A one-dimensional cluster A₂B₂ with contact forces

The real line holds two bosons A of mass 1 and two bosons B of mass 3. H = Σpᵢ²/2mᵢ + Σgᵢⱼδ(xᵢ − xⱼ) over six pairs (ħ = 1), where g(AA) = −2, g(AB) = −3 and g(BB) = 0. Is A₂B₂ stable, and where is the bottom E of its spectrum?

Decimal bounds, including those on the margin of stability, are rounded outwards (lower ones down, upper ones up). Percentages come from the printed bounds.

A pair of reduced mass μ has the cusp exp(−κ|x|), with κ = −μg: κ(AA) = 2 × 1/2 = 1, κ(AB) = 3 × 3/4 = 9/4 and κ(BB) = 0 × 3/2 = 0. So A₂ is bound at −½ × 1 × 2 = −1 and AB is bound at −½ × 9/4 × 3 = −27/8.

Hall–Post: the internal kinetic energy is the sum of the pairs' relative ones with weights (mᵢ + mⱼ)/8, and each weight divides that pair's energy. That gives E ≥ −1/(1/4) − 4 × (27/8)/(1/2) = −31.

Barta: E is at least the least Hψ/ψ of any positive ψ. The product ψ of the six cusps cancels every δ, and decays in each gap at the rate a = Σκ of the pairs spanning it. With vᵢ = −∂ᵢ ln ψ/mᵢ, the four orderings up to reflection have
ordering | a | v | Hψ/ψ = −Σ½mv² | probability
AABB | 11/2, 9, 9/2 | −11/2, −7/2, 3/2, 3/2 | −121/8 − 49/8 − 27/8 − 27/8 = −28 | 121/521
ABAB | 11/2, 11/2, 9/2 | −11/2, 0, 1, 3/2 | −121/8 − 1/2 − 27/8 = −19 | 198/521
ABBA | 11/2, 11/2, 11/2 | −11/2, 0, 0, 11/2 | −121/8 − 121/8 = −121/4 | 81/521
BAAB | 9/2, 11/2, 9/2 | −3/2, −1, 1, 3/2 | −27/8 − 1/2 − 1/2 − 27/8 = −31/4 | 121/521
The least value, in ABBA, proves E ≥ −121/4 = −30.2500. The probabilities go as 1/Πa, halved for ABBA and BAAB with no separate mirror image, and averaging gives E ≤ −10538/521 ≤ −20.2264.

The v need not be a gradient. Squaring ∂ᵢ + mᵢvᵢ proves E ≥ −max Σ½mv² whenever the separation speeds of two neighbours, before and after their exchange, add up to at least −2g: 4 for AA, 6 for AB and 0 for BB. The optimum rounds to this, with v reversed and negated in mirror images.
ordering | v | Σ½mv²
AABB | −4.97, −2.97, 1.32, 1.32 | 21.9881
ABAB | −5.15, −0.8, 0.91, 2.22 | 22.0279
ABBA | −4.69, 0, 0, 4.69 | 21.9961
BAAB | −2.65, −1, 1, 2.65 | 22.0675
In ABAB, for instance, AB has 4.35 + 1.65 = 6 with BAAB, BA has 1.71 + 4.29 = 6 with AABB and AB has 1.31 + 4.69 = 6 with ABBA. Hence E ≥ −22.0675.

For an upper bound, let the rate in a gap depend freely on the two groups that it separates: a = 5.1 for A–AB₂, 5.7 for B–A₂B, 8.5 for A₂–B₂ and 6.6 for AB–AB.
ordering | probability | v | Σ½mv² | contacts Σga
AABB | 0.2790 | −5.1, −3.4, 14/15, 1.9 | 25.51 | −10.2 − 25.5 = −35.7
ABAB | 0.3594 | −5.1, −0.5, 0.9, 1.9 | 19.20 | −15.3 − 19.8 − 17.1 = −52.2
ABBA | 0.2008 | −5.1, −0.5, 0.5, 5.1 | 26.76 | −15.3 − 15.3 = −30.6
BAAB | 0.1608 | −1.9, −0.9, 0.9, 1.9 | 11.64 | −17.1 − 13.2 − 17.1 = −47.4
The unrounded entries give E ≤ −21.2237, and sums of 3, 8 and 24 such functions, with identical particles told apart and then symmetrized, give −21.3729, −21.4745 and −21.4930 (1.1 s).

Against E ≤ −21.4930, relative gaps are 44% for Hall–Post, 41% for Barta and 2.4% for the unrounded v, whose bound is −22.0120 (10 ms). Uncertified, the optimum's multipliers (and the trial state) give probability 0.335 (0.359) to ABAB, 0.319 (0.293) to AABB and 0.237 (0.210) to ABBA, the trial state's three likeliest orderings, while ⟨δ⟩ is 2.56 (2.50) for AA, 3.24 (3.17) for AB and 2.38 (2.75) for BB.

The same bound on the fragments gives thresholds of at least −9.9058 for B + A₂B, at least −8.1255 for A + AB₂, −27/4 for AB + AB and −1 for A₂ + B₂. So A₂B₂ is stable, by at least 11.5872, or about 54% of |E|.